Lower bounds from smaller clusters, for charges (−1, −1, −2, +3, +1) of masses (5, 5, 1.5, 1, 1)

Five point charges move in continuous three-dimensional space, with H = Σ pᵢ²/2mᵢ + Σᵢ<ⱼ qᵢqⱼ/rᵢⱼ and ħ = 1. Particles 1 to 5 have charges −1, −1, −2, +3, +1 and masses 5, 5, 1.5, 1, 1. E is the bottom of the spectrum, at zero total momentum, with identical particles symmetric in space. Labels such as 14 name groups of particles. Bound E by splitting H.

Bounds are rounded outwards (lower ones down, upper ones up), with each ν in the sums over pairs rounded down. Gaps, and percentages of them, come from the printed numbers.

If H is split into pieces, E is at least the sum of their ground energies. An attraction −g/r with kinetic energy νk²/2, where the momentum k is conjugate to the separation, has the ground energy −g²/(2ν). An isolated pair has ν = 1/mᵢ + 1/mⱼ:
attracting pairs | g | ν | energy alone
14, 24 | 3 | 1.2 | −3.75
15, 25 | 1 | 1.2 | −5/12
34 | 6 | 5/3 | −10.8
35 | 2 | 5/3 | −1.2

Drop the repulsions (12, 13, 23, 45) and divide each particle's kinetic energy equally among its attractions. Rounded down, the pairs get ν₁₄ = ν₁₅ = ν₂₄ = ν₂₅ = 13/30; ν₃₄ = ν₃₅ = 2/3, so E ≥ −½[2 × 9/(13/30) + 2 × 1/(13/30) + 36/(2/3) + 4/(2/3)] ≥ −53.077. Better, particle 1 gives all to 14; 2 gives all to 24; 3 gives all to 34; 4 gives 0.32 to 14, 0.32 to 24 and 0.36 to 34; 5 gives 0.25 to 15, 0.25 to 25 and 0.5 to 35. Then ν₁₄ = ν₂₄ = 0.52; ν₁₅ = ν₂₅ = 0.25; ν₃₄ = 1.026; ν₃₅ = 0.5, and E ≥ −½[2 × 9/0.52 + 2 × 1/0.25 + 36/1.026 + 4/0.5] ≥ −42.852.

At zero total momentum p₁ can be eliminated, and any combination Σcₙpₙ with cⱼ − cᵢ = 1 (and c₁ = 0) is conjugate to the separation of i and j. A semidefinite program picks
k₁₄ = 0.49p₂ + 0.62p₃ + p₄ + 0.4p₅, ν₁₄ = 0.744
k₁₅ = 0.21p₂ + 0.21p₃ + 0.17p₄ + p₅, ν₁₅ = 0.381
k₂₄ = −0.49p₂ + 0.13p₃ + 0.51p₄ − 0.09p₅, ν₂₄ = 0.744
k₂₅ = −0.21p₂ − 0.04p₄ + 0.79p₅, ν₂₅ = 0.381
k₃₄ = −0.59p₃ + 0.41p₄ − 0.11p₅, ν₃₄ = 1.422
k₃₅ = −0.26p₃ − 0.09p₄ + 0.74p₅, ν₃₅ = 0.788
To three decimals, Σνk² is 0.391p₂² + 0.864p₃² + 1.195p₄² + 1.193p₅² + 0.391p₂·p₃ + 0.391p₂·p₄ + 0.391p₂·p₅ + 0.397p₃·p₄ + 0.393p₃·p₅ + 0.399p₄·p₅, and twice the kinetic energy is 0.4p₂² + 0.867p₃² + 1.2p₄² + 1.2p₅² + 0.4p₂·p₃ + 0.4p₂·p₄ + 0.4p₂·p₅ + 0.4p₃·p₄ + 0.4p₃·p₅ + 0.4p₄·p₅. Unrounded, the latter minus the former is positive semidefinite. So E ≥ −½[2 × 9/0.744 + 2 × 1/0.381 + 36/1.422 + 4/0.788] ≥ −29.918.

A triple can also keep part of a repulsion. Each takes a positive part of the kinetic form, which fixes its three ν (rounded here, with their shares of the isolated values; the rest of each is spent in triples that lack that pair). Its energy is at least inf (hφ)/φ for its Hamiltonian h and any φ > 0 (Barta). Here log φ is a polynomial of 255 terms in compactified distances, and Bernstein expansions verify the infimum. With optimized shares:
145 (and likewise 245): potential −0.33/r₁₄ − 0.64/r₁₅ + 0.48/r₄₅, with ν₁₄ = 0.1277 (11%), ν₁₅ = 0.3917 (33%), ν₄₅ = 0.1243 (6.2%). Its pair 15 alone would have −0.5228, and the triple is above −0.5262.
345: potential −1.44/r₃₄ − 2/r₃₅ + 2.04/r₄₅, with ν₃₄ = 0.4060 (24%), ν₃₅ = 0.7822 (47%), ν₄₅ = 0.1695 (8.5%). Its pair 35 alone would have −2.557, and the triple is above −2.5825.
124: potential −0.81/r₁₄ − 0.81/r₂₄ + 0.85/r₁₂, with ν₁₄ = 0.3168 (26%), ν₂₄ = 0.3168 (26%), ν₁₂ = 0.0234 (5.9%). Its pair 14 alone would have −1.036, and the triple is above −1.1342.
134 (and likewise 234): potential −1.86/r₁₄ − 2.28/r₃₄ + 2/r₁₃, with ν₁₄ = 0.5496 (46%), ν₃₄ = 0.6225 (37%), ν₁₃ = 0.1222 (14%). Its pair 34 alone would have −4.175, and the triple is above −4.2005.
125: potential −0.36/r₁₅ − 0.36/r₂₅ + 0.15/r₁₂, with ν₁₅ = 0.3902 (33%), ν₂₅ = 0.3902 (33%), ν₁₂ = 0.0011 (0.28%). Its pair 15 alone would have −0.1661, and the triple is above −0.3379.
No attraction goes to 135 or 235. So E ≥ −2 × 0.5262 − 2.5825 − 1.1342 − 2 × 4.2005 − 0.3379 ≥ −13.508.

From above, 300 correlated Gaussians give E ≤ −12.384, in ball arithmetic. Relative to that energy:
pieces | E ≥ | gap | seconds
pairs, equal shares | −53.077 | 329% | –
pairs, tuned shares | −42.852 | 246% | –
pairs, mixed momenta | −29.918 | 142% | 0.05
triples | −13.508 | 9.1% | 190
Thus −13.508 ≤ E ≤ −12.384, from the row for triples. Triples close 94% of the gap that pairs leave.

The rest is uncertified. The triples' own trial energies add up to −13.419, so up to about 7.9% of their gap comes from bounding them, and the rest from the splitting. With the repulsions dropped, the best triples would give about −28.9. In the Gaussian state the repulsion is 0.912 (12), 5.12 (13, 23) and 1.94 (45), or 45% of the pairs' gap of 17.534. Each triple's mean in that state exceeds its bound. The last column is the loss, relative to |E|, of the best splitting without that triple and its copies.
triple | mean | excess, over all copies | loss without it
145 (×2) | −0.4150 | 0.2224 | 5.1%
345 | −2.4207 | 0.1618 | 14%
124 | −0.9700 | 0.1642 | 7.1%
134 (×2) | −3.9513 | 0.4984 | 60%
125 | −0.2613 | 0.0766 | under 0.5%

The relaxations' optimal ⟨1/r⟩, beside the Gaussian state's:
pairs | coupling | pairs' optimum | triples' optimum | Gaussians
12 | +1 | dropped | 0.99 | 0.912
13, 23 | +2 | dropped | 1.2 | 1.28
14, 24 | −3 | 4.03 | 1.9 | 1.53
15, 25 | −1 | 2.62 | 1.1 | 0.768
34 | −6 | 4.22 | 3.2 | 3.45
35 | −2 | 2.54 | 0.92 | 0.667
45 | +3 | dropped | 0.65 | 0.647